Delsarte–Yudin and Cohn–Woo three-point bounds for 41 axes on ℝP⁷ with the Gaussian core exp(−2.5r²)

N = 41 undirected axes in ℝ⁸ act as classical particles. Two at an angle θ have the distance r = sin θ. The energy E sums exp(−2.5r²) over all 820 pairs, and E₀ is its minimum.

Bounds are rounded outwards (lower ones down, upper ones up). The percentages that pairs and triples leave or close come from the printed bounds.

With t = cos²θ, a pair has f(t) = exp(2.5t − 2.5). The zonal polynomials of ℝP⁷ are P₁ = (8t − 1)/7, P₂ = (40t² − 20t + 1)/21, P₃ = (896t³ − 840t² + 180t − 5)/231, P₄ = (3840t⁴ − 5376t³ + 2240t² − 280t + 5)/429, … By the addition theorem, each structure factor S_k = 1 + (2/41) Σ_pairs P_k(t) is a sum of squares. For h = Σ c_k P_k,
E = 840.5 c₀ − 20.5 h(1) + Σ_pairs (f − h) + 20.5 Σ_(k≥1) c_k S_k,
so E₀ ≥ 840.5 c₀ − 20.5 h(1) if h ≤ f and c₁, c₂, … ≥ 0.

Where should h touch f? The uniform moments are ⟨t^j⟩ = 1/8, 3/80, 1/64, … If S₁ to S_m vanished, a particle's 40 partners would have Σ t^j = 41⟨t^j⟩ − 1 = 33/8, 43/80, −23/64, … up to j = m. Rule m, the Gauss or Radau quadrature for these sums, puts w partners at each root t of a polynomial. As f's derivatives are nonnegative, its Hermite interpolant there is an h ≤ f. Each has c_k ≥ 0, and proves E₀ ≥ 20.5 Σ w f. The last column is the rule's own 1 + Σ w P_(m+1)(t), which no real configuration can make negative. All entries are calculated from the unrounded t and w.
m | polynomial | t (w) | f(t) | lower bound | S_(m+1)
1 | 320t − 33 | 0.103 (40) | 0.1062 | 87.105 | −0.21
2 | t(330t − 43) | 0 (8.34), 0.130 (31.66) | 0.08208, 0.1137 | 87.823 | 1.7
At m = 3, 200t² + 740t − 79 has a root outside (0, 1). Rule 2 has S₄ = 0.78, S₅ = 0.94, S₆ = 1.2, S₇ = 0.85, S₈ = 1.1, and nothing negative up to k = 14, so by duality those degrees add nothing.

For an explicit h of degree 2, round the nodes to 0, 0.15, 0.15 (doubled where h is tangent). Calculated unrounded and shown to 6 decimals, f's divided differences are
order 0: 0.082085, 0.119433, 0.119433
order 1: 0.248986, 0.298582
order 2: 0.33064
h = 0.082085 + 0.248986t + 0.33064t(t − 0.15)
= 0.082085 + 0.199391t + 0.33064t²
= 0.119408 + 0.319122 P₁ + 0.173586 P₂.
Here f − h = t(t − 0.15)² f⁽³⁾(ξ)/6 ≥ 0, h(1) = 0.61212 and E₀ ≥ 87.81.

Could real particles follow rule 2? Call its shells A, B. The polynomials ℓ_a = Σ ℓ_ak P_k that are 1 on shell a and 0 on the others are 0.0407 − 6.7151 P₁, 0.9593 + 6.7151 P₁. Sums of their products would be uniform averages, so a pair in shell c, at t, would carry 41 Σ ℓ_ak ℓ_bk P_k(t)/n_k − ℓ_a(1)δ_bc − ℓ_b(1)δ_ac triangles with the other sides a and b, where n_k = 1, 35 counts harmonics. The table uses the unrounded t and ℓ.
ab on c | Gram determinant (best signs) | count
AA on A | 1 | 5.871
AB on A | 0.87 | 1.472
BB on A | 0.739 | 30.185
AA on B | 0.87 | 0.388
AB on B | 0.739 | 7.955
BB on B | 0.703 | 22.702
The counts aren't all integers.

For three distinct particles x, y, z let u = x·y, v = x·z, p = y·z − uv and q = (1 − u²)(1 − v²). The zonal polynomials of the azimuths about x become Q₀ = 1, Q₁ = p, Q₂ = (7p² − q)/6, Q₃ = (3p³ − pq)/2, Q₄ = (33p⁴ − 18p²q + q²)/16, Q₅ = (143p⁵ − 110p³q + 15pq²)/48, … Averaged over triples, for i, j of the parity of k, M_k[i, j] = 39⟨u^i v^j Q_k⟩ + ⟨u^(i+j) (1 − u²)^k⟩ is positive semidefinite, by the same addition theorem, and the Gram determinant requires q ≥ p². A semidefinite program adds this up to total degree D, and interval arithmetic verifies its bound (D = 20 lost precision and is left out).
D | moments | nearest shells t (w) with w > 0.06, uncertified | lower bound | seconds
8 | 14 | 0 (8.3), 0.13 (31.7) | no gain | 0.1
12 | 33 | 0 (8.3), 0.13 (31.7) | no gain | 0.2
16 | 63 | 0 (8.3), 0.13 (31.7) | no gain | 0.6

The best of 1000 numerical descents has, numerically, 9 kinds of site, with t from 0 to 0.281. Its verified energy gives 87.823 ≤ E₀ ≤ 87.934. Random positions average 100.15, so the correlation energy (the amount that the upper bound saves) is 12.22. Pairs alone leave 0.91% of the correlation energy. Triples close 0% of that at D = 8, 0% at D = 12 and 0% at D = 16, leaving 0.91%.